The one-dimensional exponential model of [Be–H]⁺

Four electrons on a continuous line repel by w(r) = exp(−r/2), in atomic units. Fixed nuclei of charges 4 and 1 at x = −1.25 and 1.25 attract each with v(x) = −4 exp(−|x + 1.25|/2) − exp(−|x − 1.25|/2). E is the lowest singlet, and E′ the lowest triplet. Nuclear repulsion is not included.

Bounds, including those on v, orbital energies and Onsager's cost, are rounded outwards (lower ones down, upper ones up). Gaps and the percentage recovered come from the printed numbers.

Cutting the line at ±13 with Neumann conditions can only lower E, and v ≥ −0.013 outside. With one, two, three or four electrons out there, their repulsion dropped and the rest bounded as below, the energy is at least −6.779 − 0.013 = −6.792, −5.631 − 2 × 0.013 = −5.657, −3.170 − 3 × 0.013 = −3.209 or −4 × 0.013 = −0.052. So a lower bound for |x| < 13 holds on the whole line, up to −6.792.

At the nuclei, v(−1.25) = −4 − exp(−1.25) = −4.287 and v(1.25) = −4 exp(−1.25) − 1 = −2.146. Inside the cuts, orbitals 1 to 4 have energies of at least −3.170, −2.040, −1.446, −0.923. Dropping w gives E ≥ −2 × 3.170 − 2 × 2.040 = −10.420.

Onsager: w is positive definite, so the four electrons with countercharges 2.1 and 0.9 at −1.25 and 1.25 have energy ≥ 0, self-terms included. In place of their repulsion, v becomes −1.9 exp(−|x + 1.25|/2) − 0.1 exp(−|x − 1.25|/2), at a cost of ½(4 + 2.1² + 0.9²)w(0) + 1.89w(2.5) ≤ 5.152. The new levels inside the cuts give E ≥ −2 × 1.262 − 2 × 0.585 − 5.152 = −8.846, recovering 53% of w's effect (about 2.97).

A preliminary trial state gives E ≤ −7.44. Bazley's inequality w ≥ P[P(w + c)⁻¹P]⁻¹P − c holds for any projection P and shift c > 0. If P keeps the orbital products with energy under the cutoff −7.44 + 6c, all others stay at or above −7.44, and a finite matrix gives the bound. Projected singly, the pairs in the orbitals (1,1,2,2), even or odd under exchange, would trade means for harmonic means:
pair | number | ⟨w⟩ | 1/⟨1/(w + 0.1)⟩ − 0.1
(1,1) even | 1 | 0.724 | 0.677
(1,2) odd | 3 | 0.531 − 0.079 ≈ 0.452 | 0.404
(1,2) even | 1 | 0.531 + 0.079 ≈ 0.610 | 0.529
(2,2) even | 1 | 0.531 | 0.411
First order is about −10.420 + 0.724 + 3 × 0.452 + 0.610 + 0.531 ≈ −7.199. The cutoff −6.84 keeps 65 singlets and gives −7.472. The best trial state's main configurations in the first eight orbitals have these uncertified weights.
orbitals | energy | in that matrix's lowest state | in the best trial state
(1,1,2,2) | −2 × 3.170 − 2 × 2.040 = −10.420 | 0.7526 | 0.7458
(1,1,2,4) | −2 × 3.170 − 2.040 − 0.923 = −9.303 | 0.1547 | 0.1576
(1,1,2,3) | −2 × 3.170 − 2.040 − 1.446 = −9.826 | 0.0441 | 0.0445
(1,2,2,3) | −3.170 − 2 × 2.040 − 1.446 = −8.696 | 0.0211 | 0.0227
(1,1,3,3) | −2 × 3.170 − 2 × 1.446 = −9.232 | 0.0187 | 0.0189
(1,1,4,4) | −2 × 3.170 − 2 × 0.923 = −8.186 | 0.0022 | 0.0024
(1,2,3,3) | −3.170 − 2.040 − 2 × 1.446 = −8.102 | 0.0014 | 0.0015
all others | – | 0.0052 | 0.0066

Rayleigh–Ritz with walls at ±13 gives upper bounds, and gaps are relative to w's effect, 2.97.
c | cutoff | Neumann states | lower | upper | gap | time
0.1 | −6.84 | 65 | −7.472 | −7.443 | 0.98% | 80 ms
0.3 | −5.64 | 205 | −7.458 | −7.445 | 0.44% | 0.18 s
0.7 | −3.24 | 1233 | −7.4503 | −7.4467 | 0.12% | 1.0 s
So −7.4503 ≤ E ≤ −7.4467. The trial state has ⟨Σw⟩ ≈ 2.68 and largest natural occupations 1.997, 1.939, 0.058, 0.006, with 2.67 and 1.33 electrons nearest to x = −1.25 and 1.25.

The same method encloses the other state.
state | bound without w (inside the cuts) | main orbitals and weight | lower | upper | minus E
lowest triplet | −9.826 | (1,1,2,3), 76% | −7.2153 | −7.2096 | [0.2314, 0.2407]

Moving the two nuclei gives:
distance | nuclear repulsion | that plus E | E′ − E
1.5 | 4w(1.5) = 1.8895 | [−6.0688, −6.0621] | [0.3252, 0.3379]
2 | 4w(2) = 1.4715 | [−6.2343, −6.2280] | [0.2825, 0.3018]
2.5 | 4w(2.5) = 1.14602 | [−6.3043, −6.3006] | [0.2314, 0.2407]
3 | 4w(3) = 0.8925 | [−6.3245, −6.3187] | [0.1642, 0.1820]
4 | 4w(4) = 0.5413 | [−6.303, −6.291] | [0.062, 0.086]
So along this path the total has a local minimum between 2.5 and 4.